The scattering length of the tail 1/r⁸ outside a hard core in the s wave, bounded by its Born series

In the continuum in three dimensions, H = −∇² + g v(r) (ħ = 1, mass ½), with v(r) = 1/r⁸ outside a hard core at r = 1, where the wavefunction vanishes. At zero energy and ℓ = 0 the radial function R approaches 1 − a/r. How tightly do N Born terms confine a at g = −50 and g = 100, and what changes with ℓ = 1?

Bounds are rounded outwards (lower ones down, upper ones up), as is the limit on the eigenvalues x, but coefficients in formulas go to the nearest. Percentages, except shares of μ, come from the printed numbers.

Expand r R = Σ(−g)ⁿfₙ from the free solution f₀ = r − 1. Later orders are bounded and solve −fₙ₊₁″ = v fₙ with fₙ₊₁(1) = 0. Then a = 1 + m₀g − m₁g² + m₂g³ − …, with mₙ = fₙ₊₁(∞).

v f₀ = 1/r⁷ − 1/r⁸
f₁ = 1/105 − 1/(30r⁵) + 1/(42r⁶)
m₀ = 1/105 ≈ 0.009523810
v f₁ = 1/(105r⁸) − 1/(30r¹³) + 1/(42r¹⁴)
f₂ = 8/63063 − 1/(4410r⁶) + 1/(3960r¹¹) − 1/(6552r¹²)
m₁ = 8/63063 ≈ 0.0001268573
v f₂ = 8/(63063r⁸) − 1/(4410r¹⁴) + 1/(3960r¹⁹) − 1/(6552r²⁰)
f₃ = 227/116660817 − 4/(1324323r⁶) + 1/(687960r¹²) − 1/(1211760r¹⁷) + 1/(2240784r¹⁸)
m₂ = 227/116660817 ≈ 1.945812×10⁻⁶
m₃ ≈ 3.046623×10⁻⁸, m₄ ≈ 4.788545×10⁻¹⁰, m₅ ≈ 7.532245×10⁻¹², m₆ ≈ 1.184991×10⁻¹³

These are moments of a positive measure μ on the eigenvalues x of the Birman–Schwinger kernel K = √v (−∇²)⁻¹ √v, and a − 1 = ∫ g dμ/(1 + gx). Here Tr K = 1/42 ≈ 0.023810 and Tr K² = 1/3822 ≈ 0.00026164, which exceeds each x², so 0 < x < 1/61. For g > −61, Jensen's inequality for dμ shows that 1 + (g/105)/(1 + 40g/3003) is below a for repulsion and above it for attraction. For x dμ it gives a ≤ 1 + g/105 − (8g²/63063)/(1 + 2497g/162792). For (1 − 61x)dμ, whose mean is (m₁ − 61m₂)/(m₀ − 61m₁) ≈ 0.00457165, it gives a ≥ 1 + 0.00247600g/(1 + 0.00457165g) + 0.00704781g/(1 + g/61). With m₀m₂ − m₁² = 137/56175754635, m₀m₃ − m₁m₂ ≈ 4.3314×10⁻¹¹ and m₁m₃ − m₂² ≈ 7.8679×10⁻¹⁴, the two-point Gauss rule sharpens the first formula to 1 + (g/105 + 0.0000422918g²)/(1 + 29381g/1654275 + 0.0000322619g²). Decimals are shown rounded, while these formulas, the Born sums and the bounds use unrounded ones. The tables use such rules for N moments, fixing nodes at the ends of the range as needed (Radau, Lobatto), and gaps are relative to a − 1 as found by direct integration.

At g = −50 the sector has no bound state, since 50 < 61:
N | Born sum | lower | upper | gap
1 | 0.5238 | −1.65 | 0.53 | 113%
2 | 0.2067 | −1.24 | −0.42 | 43%
3 | −0.03656 | −1.12 | −0.836 | 15%
4 | −0.2270 | −1.04 | −0.9232 | 6.1%
5 | −0.3766 | −0.946 | −0.92795 | 0.94%
6 | −0.4943 | −0.9293 | −0.9282110 | 0.056%
7 | −0.5869 | −0.928246 | −0.92821740 | 0.0015%
Direct integration (uncertified) gives −0.92821758, so the four-term sum misses by 36% and the Gauss rule by 0.26%.

At g = 100 the series diverges, its radius being below m₀/m₁ ≈ 75.08:
N | Born sum | lower | upper | gap
1 | 1.952 | 1.360 | 1.953 | 133%
2 | 0.6838 | 1.408 | 1.472 | 14%
3 | 2.630 | 1.4369 | 1.4518 | 3.4%
4 | −0.4170 | 1.44383 | 1.4473 | 0.78%
5 | 4.372 | 1.44404 | 1.444350 | 0.070%
6 | −3.161 | 1.4443064 | 1.444332 | 0.0058%
Direct integration (uncertified) gives 1.4443081, so the upper bound has 86% of the slack at N = 4.

With ℓ = 1, R approaches r − a/r², r²R = Σ(−g)ⁿfₙ, f₀ = r³ − 1 and −fₙ₊₁″ + 2fₙ₊₁′/r = v fₙ with fₙ₊₁(1) = 0:
v f₀ = 1/r⁵ − 1/r⁸
f₁ = 1/27 − 1/(18r³) + 1/(54r⁶)
m₀ = 1/27 ≈ 0.03703704
v f₁ = 1/(27r⁸) − 1/(18r¹¹) + 1/(54r¹⁴)
f₂ = 1/3645 − 1/(1458r⁶) + 1/(1944r⁹) − 1/(9720r¹²)
m₁ = 1/3645 ≈ 0.0002743484
v f₂ = 1/(3645r⁸) − 1/(1458r¹⁴) + 1/(1944r¹⁷) − 1/(9720r²⁰)
f₃ = 2/688905 − 1/(196830r⁶) + 1/(262440r¹²) − 1/(524880r¹⁵) + 1/(3674160r¹⁸)
m₂ = 2/688905 ≈ 2.903158×10⁻⁶
m₃ = 1/31000725
Now Tr K = 1/54 ≈ 0.018519 and Tr K² = 1/7290 ≈ 0.00013717, so 0 < x < 1/85. For g > −85, 1 + (700g/42309)/(1 + 19g/9450) + (289g/14103)/(1 + g/85) ≤ a ≤ 1 + g/27 − (g²/3645)/(1 + 2g/189). At g = −50 that is −2.409 ≤ a ≤ −2.308, around the integrated −2.3609, a gap of 3.0% instead of 15%. The Gauss rule 1 + (g/27 + 2g²/10935)/(1 + g/81 + g²/76545) gives a ≤ −2.3574. Numerically, the largest x is 1/88.83 instead of 1/63.56, and its share of μ 61% instead of 82%.